Handy–Bessis bounds for the well 2x⁸ + x⁷ + 2x⁴ + 0.5x

A particle on the whole line has H = p² + V, with V = 2x⁸ + x⁷ + 2x⁴ + 0.5x and ħ = 2m = 1. Bound the lowest level, E₀.

Bounds, including derived ones, are rounded outwards (lower ones down, upper ones up). Widths come from the printed numbers.

The lowest state has no node, so μₜ = ∫xᵗψ dx are the moments of a positive measure. For a test function h, (H − E)h = R with
  R = −h″ + (2x⁸ + x⁷ + 2x⁴ + 0.5x − E)h.
At E = E₀, ∫Rψ dx = 0. Taking h = xᵗ gives
  2μₜ₊₈ + μₜ₊₇ + 2μₜ₊₄ + 0.5μₜ₊₁ − Eμₜ − t(t − 1)μₜ₋₂ = 0
With μ₀ = 1, in terms of E, μ₁, μ₂, μ₃, μ₄, μ₅, μ₆ and μ₇,
  μ₈ = 0.5E − 0.25μ₁ − μ₄ − 0.5μ₇
  μ₉ = −0.25E + 0.125μ₁ + 0.5Eμ₁ − 0.25μ₂ + 0.5μ₄ − μ₅ + 0.25μ₇
  μ₁₀ = (16 + 2E − μ₁ − 4Eμ₁ + 2μ₂ + 8Eμ₂ − 4μ₃ − 4μ₄ + 8μ₅ − 16μ₆ − 2μ₇)/16
  μ₁₁ = (−16 − 2E + 97μ₁ + 4Eμ₁ − 2μ₂ − 8Eμ₂ + 4μ₃ + 16Eμ₃ − 4μ₄ − 8μ₅ + 16μ₆ − 30μ₇)/32

Their Hankel matrix must be positive. For instance,
  μ₆μ₈ − μ₇² = 0.5Eμ₆ − 0.25μ₁μ₆ − μ₄μ₆ − 0.5μ₆μ₇ − μ₇² ≥ 0
Where that fails, some h has R > 0, which the integral above forbids at E₀. At E = 1.3,
  h = x⁴ + 0.5x³ − 4.7x² − 1.1x + 6.1
  h″ = 12x² + 3x − 9.4
  R = 2x¹² + 2x¹¹ − 8.9x¹⁰ − 6.9x⁹ + 13.1x⁸ + 7.1x⁷ − 9.4x⁶ − 1.7x⁵ + 11.15x⁴ − 3x³ − 6.44x² + 1.48x + 1.47
R is positive, with minimum 0.062 at x ≈ −0.557. As h > 0 too, the local energy E + R/h exceeds E, and E₀ > 1.3 (Barta).
At E = 2,
  h = x⁶ + x⁵ − 10x⁴ − 5x³ + 36x² + 6x − 36.4
  h″ = 30x⁴ + 20x³ − 120x² − 30x + 72
  R = 2x¹⁴ + 3x¹³ − 19x¹² − 20x¹¹ + 69x¹⁰ + 50x⁹ − 86.8x⁸ − 45.9x⁷ + 70.5x⁶ + 5x⁵ − 85.3x⁴ + 8x³ + 51x² − 0.2x + 0.8
R is positive, with minimum 0.80 at x ≈ 0.00196. Here h changes sign at x ≈ −1.29 and 1.25. Kept only where h < 0, so that hR < 0, the test function is a trial state of energy below E, so E₀ < 2.
The table has the best bounds found as more moments are used, each with an exactly checked h. Diagonalization guides the search for E. The interval's width is relative to the first excitation energy, E₁ − E₀ ≈ 4.56.

moments up to | matrix size | E₀ | width | seconds
x⁸ | 5 | ≥ −0.2 | — | 0.02
x¹⁰ | 6 | ≥ −0.2 | — | 0.02
x¹² | 7 | ≥ 1.36 | — | 0.02
x¹⁴ | 8 | [1.49, 1.92] | 0.094 | 0.03
x¹⁶ | 9 | [1.49, 1.647] | 0.034 | 0.04
x²⁰ | 11 | [1.616, 1.641] | 0.0055 | 0.06
x²⁴ | 13 | [1.617, 1.6242] | 0.0016 | 0.09
x²⁸ | 15 | [1.62292, 1.6238] | 1.9×10⁻⁴ | 0.1
x³² | 17 | [1.62305, 1.623181] | 2.9×10⁻⁵ | 0.2
x⁴⁰ | 21 | [1.6231385, 1.6231407] | 4.8×10⁻⁷ | 0.3

Any positive factor may multiply both the measure and the test function, which changes the recursion. With moments up to x¹⁴, and factors scaled to the diagonalized state's size:

factor | E₀ | width
exp(−0.5x²) | [1.55, 2.02] | 0.10
exp(−x²) | [1.40, 1.75] | 0.077
exp(−3x²) | [1.38, 2.3] | 0.20
exp(−0.4x⁴) | [1.25, 1.76] | 0.11
exp(−x⁴) | [−377.5, 1.88] | 83
exp(−3x⁴) | ≤ 2.8 | —

With the factor exp(−x²),
  R = −h″ + 4xh′ + (2x⁸ + x⁷ + 2x⁴ − 4x² + 0.5x + 2 − E)h
  2μₜ₊₈ + μₜ₊₇ + 2μₜ₊₄ − 4μₜ₊₂ + 0.5μₜ₊₁ + [2(2t + 1) − E]μₜ − t(t − 1)μₜ₋₂ = 0
At E = 1.58,
  h = x⁸ + 0.3x⁷ − 2.6x⁶ − 3x⁴ − 0.8x³ + 3.6x² − 3.17x + 17.8
  h′ = 8x⁷ + 2.1x⁶ − 15.6x⁵ − 12x³ − 2.4x² + 7.2x − 3.17
  h″ = 56x⁶ + 12.6x⁵ − 78x⁴ − 36x² − 4.8x + 7.2
  R = 2x¹⁶ + 1.6x¹⁵ − 4.9x¹⁴ − 2.6x¹³ − 4x¹² − 4x¹¹ − 2.8x¹⁰ − 3.44x⁹ + 69.4x⁸ + 23.426x⁷ − 100.292x⁶ − 17.24x⁵ + 49.54x⁴ + 4.544x³ − 6.473x² − 0.3114x + 0.276
R is positive, with minimum 0.013 at x ≈ 0.276. Also h > 0, so E₀ > 1.58.
At E = 1.8,
  h = x⁴ + 0.1x³ − 0.4x² + 0.54x − 3.1
  h′ = 4x³ + 0.3x² − 0.8x + 0.54
  h″ = 12x² + 0.6x − 0.8
  R = 2x¹² + 1.2x¹¹ − 0.7x¹⁰ + 0.68x⁹ − 3.66x⁸ − 2.9x⁷ − 4.8x⁶ + 1.18x⁵ + 11.65x⁴ − 1.14x³ − 2.61x² + 0.118x + 0.18
R is positive, with minimum 0.018 at x ≈ 0.380. Here h changes sign at x ≈ −1.51 and 1.30, so E₀ < 1.8.

moments up to | E₀ with this factor | width | seconds
x⁸ | ≥ −0.1 | — | 0.01
x¹⁰ | [1.0, 2.9] | 0.42 | 0.02
x¹² | [1.1, 1.78] | 0.15 | 0.02
x¹⁴ | [1.40, 1.75] | 0.077 | 0.03
x¹⁶ | [1.596, 1.75] | 0.034 | 0.04
x²⁰ | [1.602, 1.6271] | 0.0055 | 0.06
x²⁴ | [1.6225, 1.6264] | 8.6×10⁻⁴ | 0.09
x²⁸ | [1.62267, 1.62324] | 1.3×10⁻⁴ | 0.1
x³² | [1.623122, 1.62321] | 1.9×10⁻⁵ | 0.2
x⁴⁰ | [1.6231389, 1.6231406] | 3.7×10⁻⁷ | 0.4

E₀ is concave in the coefficient of x⁷ in V, with slope ⟨x⁷⟩. The same method gives E₀ ≥ 1.6370968 at 0.7 and E₀ ≥ 1.6055286 at 1.3. The chords to E₀ ≤ 1.6231406 at 1 put ⟨x⁷⟩ in [−0.059, −0.046], and diagonalization gives −0.052.

Let E* be the lowest level for V = 2x⁸ + x⁷ + 2x⁴ + 0.25x. With test functions exp(−x²) h,
  R = −h″ + 4xh′ + (2x⁸ + x⁷ + 2x⁴ − 4x² + 0.25x + 2 − E)h
  2μₜ₊₈ + μₜ₊₇ + 2μₜ₊₄ − 4μₜ₊₂ + 0.25μₜ₊₁ + [2(2t + 1) − E]μₜ − t(t − 1)μₜ₋₂ = 0
  μ₈ = −1 + 0.5E − 0.125μ₁ + 2μ₂ − μ₄ − 0.5μ₇
  μ₉ = (8 − 4E − 47μ₁ + 8Eμ₁ − 18μ₂ + 32μ₃ + 8μ₄ − 16μ₅ + 4μ₇)/16
  μ₁₀ = (24 + 4E + 47μ₁ − 8Eμ₁ − 142μ₂ + 16Eμ₂ − 36μ₃ + 56μ₄ + 16μ₅ − 32μ₆ − 4μ₇)/32
At E = 1.3,
  h = x⁶ − 10x⁴ + 20x² − 6x + 60
  h′ = 6x⁵ − 40x³ + 40x − 6
  h″ = 30x⁴ − 120x² + 40
  R = 2x¹⁴ + x¹³ − 20x¹² − 10x¹¹ + 42x¹⁰ + 8x⁹ + 90x⁸ + 60.25x⁷ + 104.7x⁶ − 14.5x⁵ − 157x⁴ + 29x³ + 52.5x² − 13.2x + 2
R is positive, with minimum 1.2 at x ≈ 0.124. Also h > 0, so E* > 1.3.
At E = 1.84,
  h = x⁴ + 0.1x³ − 0.4x² + 0.4x − 3.2
  h′ = 4x³ + 0.3x² − 0.8x + 0.4
  h″ = 12x² + 0.6x − 0.8
  R = 2x¹² + 1.2x¹¹ − 0.7x¹⁰ + 0.4x⁹ − 4x⁸ − 3x⁷ − 4.8x⁶ + 0.65x⁵ + 11.385x⁴ − 0.484x³ − 2.364x² + 0.264x + 0.288
R is positive, with minimum 0.086 at x ≈ −0.347. Here h changes sign at x ≈ −1.50 and 1.33, so E* < 1.84.
Moments up to x⁴⁰ put E* in [1.6418110, 1.6418127], and E* − E₀ in [0.0186704, 0.0186738].